Choosing N-representability conditions beyond P, Q and G: 6 electrons in 6 orbitals of triplet silylacetylene

Triplet silylacetylene (C₂H₄Si, SMILES C#C[SiH3], with its heavy atoms numbered from the left). Bond lengths in Å: Si–H5, Si–H7 1.49. We keep 6 electrons in 6 localized ROHF/def2-SVP orbitals of the triplet, and freeze the other 24. Filled in the mean field: 1 = σ(Si–H5), 2 = σ(Si–H7). Half filled: 3 = s(H5) − s(H6) + s(H7), 4 = p(Si). Empty: 5 = σ*(Si–H5), 6 = σ*(Si–H7).

H = Σ h_pq E_pq + ½ Σ (pq|rs)(E_pq E_rs − δ_qr E_ps), where E_pq = a_p†a_q + b_p†b_q, and a and b annihilate up and down electrons. Our bounds are for this finite model, defined by these rounded integrals, with h_pq = h_qp, (pq|rs) = (qp|rs) = (rs|pq) and all others zero. Repulsion integrals under 15 were replaced by their mean field. All energies are in millihartree.
h11 = −2258, h22 = −2258, h33 = −1969, h44 = −1747, h55 = −1544, h66 = −1544, h12 = −110, h13 = 48, h15 = −116, h16 = −39, h23 = 48, h25 = −39, h26 = −116, h35 = 8, h36 = 8, h56 = −160
(11|11) = 488, (11|22) = 287, (11|33) = 359, (11|44) = 311, (11|55) = 463, (11|66) = 286, (22|22) = 488, (22|33) = 359, (22|44) = 311, (22|55) = 286, (22|66) = 463, (33|33) = 380, (33|44) = 280, (33|55) = 348, (33|66) = 348, (44|44) = 338, (44|55) = 315, (44|66) = 315, (55|55) = 474, (55|66) = 289, (66|66) = 474
(12|12) = 30, (13|13) = 95, (14|14) = 26, (15|15) = 88, (23|23) = 95, (24|24) = 26, (26|26) = 88, (35|35) = 55, (36|36) = 55, (45|45) = 27, (46|46) = 27, (56|56) = 15
(11|13) = 67, (11|23) = −60, (11|25) = 27, (11|26) = 27, (11|35) = −44, (11|36) = 25, (22|13) = −60, (22|15) = 27, (22|16) = 27, (22|23) = 67, (22|35) = 25, (22|36) = −44, (33|12) = 22, (33|13) = −31, (33|23) = −31, (33|35) = 17, (33|36) = 17, (44|15) = 45, (44|26) = 45, (55|13) = 71, (55|15) = −22, (55|23) = −50, (55|25) = 29, (55|26) = 30, (55|35) = −52, (55|36) = 25, (66|13) = −50, (66|15) = 30, (66|16) = 29, (66|23) = 71, (66|26) = −22, (66|35) = 25, (66|36) = −52
(12|13) = −36, (12|15) = 16, (12|23) = −36, (12|26) = 16, (12|35) = 22, (12|36) = 22, (12|56) = 17, (13|15) = −32, (13|25) = 26, (13|26) = 15, (13|35) = −58, (13|56) = −22, (14|45) = 23, (15|23) = 15, (15|26) = 19, (15|35) = 36, (16|23) = 26, (16|36) = −23, (23|26) = −32, (23|36) = −58, (23|56) = −22, (24|46) = 23, (25|35) = −23, (26|36) = 36, (35|56) = 18, (36|56) = 18

How cheaply can we bound the energy E of the lowest triplet to within 1.5? The variational 2-RDM (two-electron reduced density matrix) lower bound, or bootstrap, is a semidefinite program. Its unknowns are the one- and two-body moments (expectation values), and it minimizes ⟨H⟩ under conditions that the true state meets. The moments that it finds, the minimizer, need not be those of any state. They can be taken real, and averaged over spin rotations and the changes of orbitals' signs that leave H unchanged. For an open shell, averaging over rotations makes the program smaller but the bound weaker. We start with the sum rules ⟨N⟩ = 6, ⟨E_pq N⟩ = 6⟨E_pq⟩ and ⟨S²⟩ = 2, and with ⟨O†O⟩ ≥ 0 for every O that removes two electrons (the P condition), adds two (Q) or moves one (G). At each step we try further conditions, going on to larger ones, up to a limit, if none gains much. We shortlist them by their results, and from that list keep the cheapest that meets the target, or else the cheapest that gains at least half as much as the best.

For orbital 1, say, α1 = a1†a1, β1 = b1†b1, α1′ = 1 − α1, n1 = E11, m1 = 2 − n1, q1 = n1 − 1, S1 is its spin, and z1, s1 and d1 project on zero, single and double occupation. A configuration lists the number of electrons in each orbital. The upper bound comes from a trial state, here the lowest triplet eigenvector, at −7998.96. Its main configurations, with their weights rounded down, are 221100 96.4%, 121110 0.90%, 211101 0.90%, 021120 0.41%, 201102 0.41%, 112110 0.16%. Numbers are computed in floating point unless they are called proved. Proved bounds are rounded outwards. Unproved energies and gains can be off by 1 in their last digit, as we round them so that they add up. Working uses the printed numbers, an expectation value given without working uses the unrounded moments, and a 0 may be a small number rounded.

Step 1. P, Q and G give −8011.91, which leaves a gap of 12.95. We show a few of the moments, rounded, in units of 10⁻³. We mostly pick ones that differ a lot from the trial state's, or that a test below depends on.
moment | meaning | trial state | minimizer
d6 | σ*(Si–H7) doubly occupied | 5 | 14
q3 | excess electrons in orbital 3 | 3 | 27
s4 | p(Si) singly occupied | 1000 | 978
S3·S4 | spin correlation of orbital 3 and p(Si) | 232 | 242
S4·S6 | spin correlation of p(Si) and σ*(Si–H7) | 3 | 6
E51² | a pair from σ(Si–H5) to σ*(Si–H5) | −129 | −174
E62² | a pair from σ(Si–H7) to σ*(Si–H7) | −129 | −174
Against the trial state, the minimizer changes the terms of H that move no electrons by +14.1. Among the others, it saves most on moving a pair from σ(Si–H5) to σ*(Si–H5) (−4.0), then a pair from σ(Si–H7) to σ*(Si–H7) (−4.0), then an electron from σ(Si–H5) to σ*(Si–H5) (−3.2).

To find the numbered tests, we scan thousands of simple inequalities at the minimizer, and pick a few that it breaks, favouring short ones with a large estimated gain. For contrast, we sometimes add one that it meets.

(1) W = S3·S6 − 3 S4·S6 vanishes unless σ*(Si–H7) has an unpaired electron. If only orbital 3 has one too, W ≥ −¾, and if only 4 has, W ≥ −¾. If both have, W is −½ in the quartet and ½ ± ½√13 in the doublets. So, rounding down, W ≥ −(11/8) s6.
⟨(11/8) s6 + S3·S6 − 3 S4·S6⟩ = (11/8)(5) + (−4) − 3(6) ≈ −15.1, which is impossible. The trial state gives 6.8. Mixing in 15.1/21.9 ≈ 69% of the trial state would repair it, so alone it can close at most that much of the gap.

(2) While p(Si) holds one electron, the other orbitals have spin ½ or 3/2, to make 1 in all. Then S4·S = ½(S² + S4² − (S − S4)²) is 1 or −½. So S4·S ≤ s4.
⟨S4·S⟩ = ⟨¾ s4 + S1·S4 + S2·S4 + S3·S4 + S4·S5 + S4·S6⟩ = ¾(978) + 7 + 7 + 242 + 6 + 6 = 1001.5
⟨s4 − S4·S⟩ = 978 − 1001.5 = −23.5, which is impossible. The trial state gives 7.6.

Erdahl's T1 condition is ⟨O†O + OO†⟩ ≥ 0 for any sum O of products of three annihilators. The three-body terms cancel. T2 is like T1, but for products of a creator followed by two annihilators. Three sets in braces give the orbitals for each of O's three factors. Doublet or quartet limits O to that spin. We can ask that a few orbitals have a positive reduced density matrix, with only the electron numbers and spins that the other orbitals can complete. Its higher moments are new unknowns, shared with any other condition on those orbitals.
A condition's cost is its number of Lagrange multipliers: one for an equation or inequality, and r(r + 1)/2 for each spin block with r rows, which makes 2034 for P, Q and G. Its least eigenvalue is that of its matrix at the current minimizer, in the moments' units, with a row for each distinct product of operators. Its gain is the rise in the bound when we add it and solve again. A density matrix has a row for each allowed state. Higher moments are chosen to make the least eigenvalue as large as possible, even where kept conditions share them.
To search for good orbitals for a type of condition, we estimate the gains of many choices, solve with up to three of the most promising, and list the best. Other candidates may just take the orbitals of a numbered test. In all we solve with 17 conditions, and list 7.
condition | cost | least eigenvalue | gain
(1) alone | 1 | – | 0.33
(2) for every choice of orbitals | 6 | – | 1.63
quartet T2 on {5,6}†{1,5,6}{3,5,6} | 78 | −2.6 | 0.26
T2 on {2,6}†{4}{2,3,6} | 99 | −10 | 1.74
density matrix of {2,4,6} | 103 | −0.79 | 1.59
doublet T2 on {1,2,5,6}†{4}{1,2,3} | 300 | −16 | 2.68
T1 on {4}{1,2,5,6}{1,2,3,5,6} | 355 | −14 | 4.50
We keep doublet T2 on {1,2,5,6}†{4}{1,2,3}, and the gap falls to 10.27.

Step 2. The unit is now 10⁻⁴.
moment | meaning | trial state | minimizer
d5 | σ*(Si–H5) doubly occupied | 54 | 132
d6 | σ*(Si–H7) doubly occupied | 54 | 132
q3 | excess electrons in orbital 3 | 35 | 155
s4 | p(Si) singly occupied | 10000 | 9916
E51² | a pair from σ(Si–H5) to σ*(Si–H5) | −1286 | −1650

(3) An odd number of electrons in p(Si) leaves a net spin. With Y = q4 and T = S4 − 2 S6, Y + 2Tz is odd, so its square is at least 1, and averaging over rotations gives 3Y² + 4T² ≥ 3.
⟨Y²⟩ = ⟨1 − s4⟩ = 10000 − 9916 = 84
⟨T²⟩ = ⟨¾ s4 + 3 s6 − 4 S4·S6⟩ = ¾(9916) + 3(55) − 4(60) = 7362
⟨3Y² + 4T² − 3⟩ = 3(84) + 4(7362) − 30000 = −300, which is impossible. The trial state gives 1108. So alone it can close at most 300/1408 ≈ 21% of the gap.

(4) The spin of p(Si) can couple to σ*(Si–H5) only while that holds one electron, and S4·S5 is −¾ in a singlet and ¼ in a triplet. So S4·S5 ≤ ¼ s5.
⟨¼ s5 − S4·S5⟩ = ¼(55) − 60 ≈ −46, which is impossible. The trial state gives 5.

A triangle inequality says that the probabilities of an occupation pattern on three spin orbitals and of its opposite have a nonnegative sum.
We solve with 18 conditions, and list 10.
condition | cost | least eigenvalue | gain
(3) alone | 1 | – | 0.04
(4) alone | 1 | – | 0.40
density matrix of {4,5} | 15 | −23 | 0.51
(3) for every choice of orbitals | 30 | – | 0.06
doublet T2 on {1,5,6}†{4}{5,6} | 78 | −68 | 0.93
density matrix of {4,5,6} | 103 | −8.3 | 1.23
quartet T2 on {5,6}†{1,3,5,6}{2,3,5,6} | 210 | −37 | 0.47
T1 on {2,6}{2,5,6}{1,2,3,5} | 328 | −47 | 2.59
T2 on {1,2,5,6}†{4}{1,5,6} | 378 | −80 | 1.41
all triangle inequalities | 440 | −15 | 0.16
We keep T1 on {2,6}{2,5,6}{1,2,3,5}, and the gap falls to 7.68.

Step 3.
moment | meaning | trial state | minimizer
d5 | σ*(Si–H5) doubly occupied | 54 | 128
q4 | excess electrons in p(Si) | 0 | −130
s4 | p(Si) singly occupied | 10000 | 9855
S4·S6 | spin correlation of p(Si) and σ*(Si–H7) | 27 | 66
E51² | a pair from σ(Si–H5) to σ*(Si–H5) | −1286 | −1641

(5) W = S3·S5 − 3 S4·S5 vanishes unless σ*(Si–H5) has an unpaired electron. If only orbital 3 has one too, W ≥ −¾, and if only 4 has, W ≥ −¾. If both have, W is −½ in the quartet and ½ ± ½√13 in the doublets. So, rounding down, W ≥ −(11/8) s5.
⟨(11/8) s5 + S3·S5 − 3 S4·S5⟩ = (11/8)(65) + (−31) − 3(68) ≈ −146, which is impossible. The trial state gives 68. So alone it can close at most 146/214 ≈ 68% of the gap.

(6) This tests the spins and occupations of σ(Si–H7), p(Si) and σ*(Si–H7) with the T1 operators u = a2b4a6, v = a2a4b6, w = b2a4a6 and x = a2b2a4, writing (u,v) for ⟨u†v + vu†⟩.
(u,u) = ⟨α2β4α6 + α2′β4′α6′⟩ = ⟨¼ m2 + ¼ n6 − ¼ m2q4 − ¼ m2n6 + ¼ q4n6 − ⅓ S2·S4 + ⅓ S2·S6 − ⅓ S4·S6⟩ = 7
(v,v) = ⟨α2α4β6 + α2′α4′β6′⟩ = ⟨¼ m2 + ¼ n6 − ¼ m2q4 − ¼ m2n6 + ¼ q4n6 + ⅓ S2·S4 − ⅓ S2·S6 − ⅓ S4·S6⟩ = 15
(w,w) = ⟨β2α4α6 + β2′α4′α6′⟩ = ⟨¼ m2 + ¼ n6 − ¼ m2q4 − ¼ m2n6 + ¼ q4n6 − ⅓ S2·S4 − ⅓ S2·S6 + ⅓ S4·S6⟩ = 36
(x,x) = ⟨α2β2α4 + α2′β2′α4′⟩ = ⟨½ − ½ m2 + ½ q4 + z2 − ½ m2q4⟩ = 4829
(u,v) = ⟨−a4†b6†b4a6⟩ = ⟨⅔ S4·S6⟩ = 44
(u,w) = ⟨−a2†b4†b2a4⟩ = ⟨⅔ S2·S4⟩ = 23
(u,x) = ⟨a6†b4†b2a4⟩ = ⟨⅙ E62 + ⅙ E62q4 + ⅓ E42E64⟩ = −151
(v,w) = ⟨−a2†b6†b2a6⟩ = ⟨⅔ S2·S6⟩ = 15
(v,x) = ⟨b6†b2α2′ − b6†b2α4⟩ = ⟨−⅓ E62 + ½ E62m2 − ⅓ E62q4 − ⅙ E42E64⟩ = 69
(w,x) = ⟨−a6†a2β2′ + a6†a2α4⟩ = ⟨⅙ E62 − ½ E62m2 + ⅙ E62q4 − ⅙ E42E64⟩ = 83
For O = 18u − 14v − 4w + x, (O,O) = 324(7) + 196(15) + 16(36) + 4829 − 504(44) − 144(23) + 36(−151) + 112(15) − 28(69) − 8(83) = −21227, which is impossible. The trial state gives 8202.

We solve with 12 conditions, and list 7.
condition | cost | least eigenvalue | gain
(5) alone | 1 | – | 0.33
T1 on {2}{4}{2,6} | 7 | −40 | 0.53
T2 on {1,5,6}†{4}{5,6} | 99 | −69 | 0.84
density matrix of {4,5,6} | 103 | −9.7 | 1.36
(6) for every choice of orbitals | 120 | – | 0.90
quartet T2 on {1,3,5,6}†{2,5,6}{3,5,6} | 300 | −24 | 0.16
T1 on {1,5}{1,3,5}{2,3,5,6} | 328 | −48 | 1.83
We keep the density matrix of {4,5,6}, and the gap falls to 6.32.

Step 4.
moment | meaning | trial state | minimizer
s4 | p(Si) singly occupied | 10000 | 9937
m1m2 | holes in σ(Si–H5) times holes in σ(Si–H7) | 42 | 167
m1n5 | holes in σ(Si–H5) times electrons in σ*(Si–H5) | 324 | 443
S1·S4 | spin correlation of σ(Si–H5) and p(Si) | 23 | 42
E62 | an electron from σ(Si–H7) to σ*(Si–H7) | 8 | 6
Against the trial state, the minimizer changes the terms of H that move no electrons by +8.9. Among the others, it saves most on moving an electron from σ(Si–H7) to σ*(Si–H7) (−2.1), then an electron from σ(Si–H5) to σ*(Si–H5) (−1.9), then a pair from σ(Si–H5) to σ*(Si–H5) (−1.7).

(7) This tests the amplitude for moving an electron from σ(Si–H5) to σ*(Si–H5) with the T1 operators u = a1b4a5, v = b1a4a5, w = a1b1a4 and x = a4a5b5.
(u,u) = ⟨α1β4α5 + α1′β4′α5′⟩ = ⟨¼ m1 + ¼ n5 − ¼ m1q4 − ¼ m1n5 + ¼ q4n5 − ⅓ S1·S4 + ⅓ S1·S5 − ⅓ S4·S5⟩ = 26
(v,v) = ⟨β1α4α5 + β1′α4′α5′⟩ = ⟨¼ m1 + ¼ n5 − ¼ m1q4 − ¼ m1n5 + ¼ q4n5 − ⅓ S1·S4 − ⅓ S1·S5 + ⅓ S4·S5⟩ = 26
(w,w) = ⟨α1β1α4 + α1′β1′α4′⟩ = ⟨½ − ½ m1 + ½ q4 + z1 − ½ m1q4⟩ = 4901
(x,x) = ⟨α4α5β5 + α4′α5′β5′⟩ = ⟨½ − ½ q4 − ½ n5 + d5 + ½ q4n5⟩ = 4960
(u,v) = ⟨−a1†b4†b1a4⟩ = ⟨⅔ S1·S4⟩ = 28
(u,w) = ⟨a5†b4†b1a4⟩ = ⟨⅙ E51 + ⅙ E51q4 + ⅓ E41E54⟩ = −201
(u,x) = ⟨−a4†b5†b4a1⟩ = ⟨−⅙ E51 − ⅙ E51q4 − ⅓ E41E54⟩ = 201
(v,w) = ⟨−a5†a1β1′ + a5†a1α4⟩ = ⟨⅙ E51 − ½ E51m1 + ⅙ E51q4 − ⅙ E41E54⟩ = 102
(v,x) = ⟨−b5†b1 + b5†b1α4 + b5†b1α5⟩ = ⟨−⅙ E51 + ½ E51n5 + ⅓ E51q4 + ⅙ E41E54⟩ = −93
(w,x) = ⟨a5†b5†b1a1⟩ = ⟨½ E51²⟩ = −739
For O = 20u − 17v + w − x, (O,O) = 400(26) + 289(26) + 4901 + 4960 − 680(28) + 40(−201) − 40(201) − 34(102) + 34(−93) − 2(−739) = −12497, which is impossible. The trial state gives 14013.

(8) The spin of σ*(Si–H5) can't pair fully with σ(Si–H7) and orbital 3 at once. They have spin j ≤ 1, and its product with a spin ½ is at least −(j + 1)/2. So S5·(S2 + S3) ≥ −s5.
⟨s5 + S2·S5 + S3·S5⟩ = 79 + (−9) + (−26) = 44, so it holds. The trial state gives 96.

T2′ extends T2 by letting each of its two squares add its own single annihilators, on any of the same orbitals, to O. Braces limit O to some orbitals.
We solve with 21 conditions, and list 8.
condition | cost | least eigenvalue | gain
T2 on {5}†{5,6}{2,3,5,6} | 93 | −5.2 | 0.01
T1 on {1,3}{1,5}{1,2,3} | 101 | −24 | 0.19
density matrix of {1,4,5} | 103 | −2.2 | 0.27
quartet T2 on {1,3,5,6}†{2,5,6}{3,5,6} | 300 | −17 | 0.11
doublet T2 on {2,3,6}†{1,3,5}{1,3,5} | 378 | −12 | 0.08
density matrices of {1,3,5}, {1,4,5}, {2,3,6} and {2,4,6} | 412 | −2.2 | 0.77
T1 on {1,2,3,5,6} | 875 | −49 | 2.98
T2′ on {1,2,5,6}†{3,5}{1,3,5} | 981 | −24 | 0.29
We keep T1 on {1,2,3,5,6}, and the gap falls to 3.34.

Step 5.
moment | meaning | trial state | minimizer
q3 | excess electrons in orbital 3 | 35 | 90
s4 | p(Si) singly occupied | 10000 | 9884
m1n5 | holes in σ(Si–H5) times electrons in σ*(Si–H5) | 324 | 377
S1·S4 | spin correlation of σ(Si–H5) and p(Si) | 23 | 35
E51 | an electron from σ(Si–H5) to σ*(Si–H5) | 8 | −4

(9) This tests the amplitude for moving an electron from σ(Si–H5) to σ*(Si–H5) with the T1 operators u = a1b4a5, v = b1a4a5, w = a1a4b5 and x = a1b1a4.
(u,u) = ⟨α1β4α5 + α1′β4′α5′⟩ = ⟨¼ m1 + ¼ n5 − ¼ m1q4 − ¼ m1n5 + ¼ q4n5 − ⅓ S1·S4 + ⅓ S1·S5 − ⅓ S4·S5⟩ = 20
(v,v) = ⟨β1α4α5 + β1′α4′α5′⟩ = ⟨¼ m1 + ¼ n5 − ¼ m1q4 − ¼ m1n5 + ¼ q4n5 − ⅓ S1·S4 − ⅓ S1·S5 + ⅓ S4·S5⟩ = 24
(w,w) = ⟨α1α4β5 + α1′α4′β5′⟩ = ⟨¼ m1 + ¼ n5 − ¼ m1q4 − ¼ m1n5 + ¼ q4n5 + ⅓ S1·S4 − ⅓ S1·S5 − ⅓ S4·S5⟩ = 28
(x,x) = ⟨α1β1α4 + α1′β1′α4′⟩ = ⟨½ − ½ m1 + ½ q4 + z1 − ½ m1q4⟩ = 4903
(u,v) = ⟨−a1†b4†b1a4⟩ = ⟨⅔ S1·S4⟩ = 23
(u,w) = ⟨−a4†b5†b4a5⟩ = ⟨⅔ S4·S5⟩ = 20
(u,x) = ⟨a5†b4†b1a4⟩ = ⟨⅙ E51 + ⅙ E51q4 + ⅓ E41E54⟩ = −163
(v,w) = ⟨−a1†b5†b1a5⟩ = ⟨⅔ S1·S5⟩ = 16
(v,x) = ⟨−a5†a1β1′ + a5†a1α4⟩ = ⟨⅙ E51 − ½ E51m1 + ⅙ E51q4 − ⅙ E41E54⟩ = 80
(w,x) = ⟨b5†b1α1′ − b5†b1α4⟩ = ⟨−⅓ E51 + ½ E51m1 − ⅓ E51q4 − ⅙ E41E54⟩ = 83
For O = 20u − 12v − 8w + x, (O,O) = 400(20) + 144(24) + 64(28) + 4903 − 480(23) − 320(20) + 40(−163) + 192(16) − 24(80) − 16(83) = −5985, which is impossible. The trial state gives 9771.

We solve with 19 conditions, and list 12.
condition | cost | least eigenvalue | gain
T1 on {1,4,5} | 37 | −16 | 0.13
density matrix of {1,4,5} | 103 | −1.6 | 0.18
T1 on {4}{1,2,5,6}{1,2,5,6} | 157 | −18 | 0.31
density matrices of {1,3,5}, {1,4,5}, {2,3,6} and {2,4,6} | 412 | −1.6 | 0.48
doublet T2 on {1,2,5,6}†{4}{1,2,5,6} | 528 | −12 | 0.18
T2 on {1,2,5,6}†{4}{1,2,5,6} | 664 | −12 | 0.18
density matrix of {1,2,3,6} | 813 | −0.35 | 0.37
T1 on {1,2,4,5,6} | 875 | −18 | 0.31
density matrices of {1,2,3,5} and {1,2,3,6} | 1626 | −0.51 | 1.00
all of T1 | 2695 | −32 | 0.71
T2 on {1,2,5,6}†{1,2,3,5,6}{1,2,3,5,6} | 5870 | −15 | 0.41
T2′ on {1,2,3,4,5,6}†{1,2,4}{3,4,5,6} | 13536 | −124 | 1.75
We keep the density matrices of {1,2,3,5} and {1,2,3,6}, and the gap falls to 2.34.

Step 6.
moment | meaning | trial state | minimizer
s4 | p(Si) singly occupied | 10000 | 9931
m2n6 | holes in σ(Si–H7) times electrons in σ*(Si–H7) | 324 | 368
n5n6 | electrons in σ*(Si–H5) times electrons in σ*(Si–H7) | 11 | 64
q4n6 | excess electrons in p(Si) times electrons in σ*(Si–H7) | 0 | −36
E51 | an electron from σ(Si–H5) to σ*(Si–H5) | 8 | 2

(10) This tests the amplitude for moving an electron from σ(Si–H7) to σ*(Si–H7) with the T1 operators u = a2b4a6, v = a2a4b6, w = b2a4a6 and x = a4a6b6.
(u,u) = ⟨α2β4α6 + α2′β4′α6′⟩ = ⟨¼ m2 + ¼ n6 − ¼ m2q4 − ¼ m2n6 + ¼ q4n6 − ⅓ S2·S4 + ⅓ S2·S6 − ⅓ S4·S6⟩ = 22
(v,v) = ⟨α2α4β6 + α2′α4′β6′⟩ = ⟨¼ m2 + ¼ n6 − ¼ m2q4 − ¼ m2n6 + ¼ q4n6 + ⅓ S2·S4 − ⅓ S2·S6 − ⅓ S4·S6⟩ = 28
(w,w) = ⟨β2α4α6 + β2′α4′α6′⟩ = ⟨¼ m2 + ¼ n6 − ¼ m2q4 − ¼ m2n6 + ¼ q4n6 − ⅓ S2·S4 − ⅓ S2·S6 + ⅓ S4·S6⟩ = 27
(x,x) = ⟨α4α6β6 + α4′α6′β6′⟩ = ⟨½ − ½ q4 − ½ n6 + d6 + ½ q4n6⟩ = 4925
(u,v) = ⟨−a4†b6†b4a6⟩ = ⟨⅔ S4·S6⟩ = 21
(u,w) = ⟨−a2†b4†b2a4⟩ = ⟨⅔ S2·S4⟩ = 22
(u,x) = ⟨−a4†b6†b4a2⟩ = ⟨−⅙ E62 − ⅙ E62q4 − ⅓ E42E64⟩ = 146
(v,w) = ⟨−a2†b6†b2a6⟩ = ⟨⅔ S2·S6⟩ = 15
(v,x) = ⟨a6†a2 − a6†a2α4 − a6†a2β6⟩ = ⟨⅓ E62 − ½ E62n6 − ⅙ E62q4 + ⅙ E42E64⟩ = −76
(w,x) = ⟨−b6†b2 + b6†b2α4 + b6†b2α6⟩ = ⟨−⅙ E62 + ½ E62n6 + ⅓ E62q4 + ⅙ E42E64⟩ = −71
For O = 20u − 10v − 10w − x, (O,O) = 400(22) + 100(28) + 100(27) + 4925 − 400(21) − 400(22) − 40(146) + 200(15) + 20(−76) + 20(−71) = −3755, which is impossible. The trial state gives 9312.

condition | cost | least eigenvalue | gain
density matrix of {2,4,6} | 103 | −1.3 | 0.13
(10) for every choice of orbitals | 120 | – | 0.06
density matrices of {1,2,4}, {1,3,4}, {1,4,5} and {2,4,6} | 412 | −1.3 | 0.28
all triangle inequalities | 440 | 13 | 0.00
all of T1 | 2695 | −32 | 0.56
T2 on {1,2,3,4,5,6}†{4,5,6}{1,2,3,4} | 11802 | −80 | 1.17
T2′ on {1,2,3,4,5,6}†{1,2,4}{3,4,5,6} | 13536 | −95 | 1.18
We keep T2 on {1,2,3,4,5,6}†{4,5,6}{1,2,3,4}, and the gap falls to 1.17.

These six additions cost 15034, and meet the target. Leaving out each addition in turn would lose 0.00, 0.00, 0.00, 0.78, 0.58 and 1.17. So T1 on {2,6}{2,5,6}{1,2,3,5}, the costliest that the target can spare, could now be dropped, which would save 328 and leave a gap of 1.17. For comparison, P, Q and G would leave 2.63 with all of T1 at a cost of 2695, or 0.70 with all of T2′ at a cost of 30201.

For the member of the multiplet with Sz = S, which S₊ annihilates, instead of the average over rotations, P, Q and G alone would cost 5772 and leave an energy gap of 1.85.

For the conditions that we kept, the Lagrange multipliers write H as a constant plus terms with nonnegative expectation values (a sum-of-squares certificate, too long to print). Rounding them and the trial state, checking in exact arithmetic and rounding the result outwards proves −8000.14 ≤ E ≤ −7998.96.
Evaluating the certificate in the trial state shows where the remaining gap is, rounded so as to add up: 0.04 in P, 0.02 in Q, 0.35 in G, 0.28 in T1 on {1,2,3,5,6}, 0.32 in the density matrices of {1,2,3,5} and {1,2,3,6} and 0.16 in T2 on {1,2,3,4,5,6}†{4,5,6}{1,2,3,4}. The other conditions have under 0.01 each.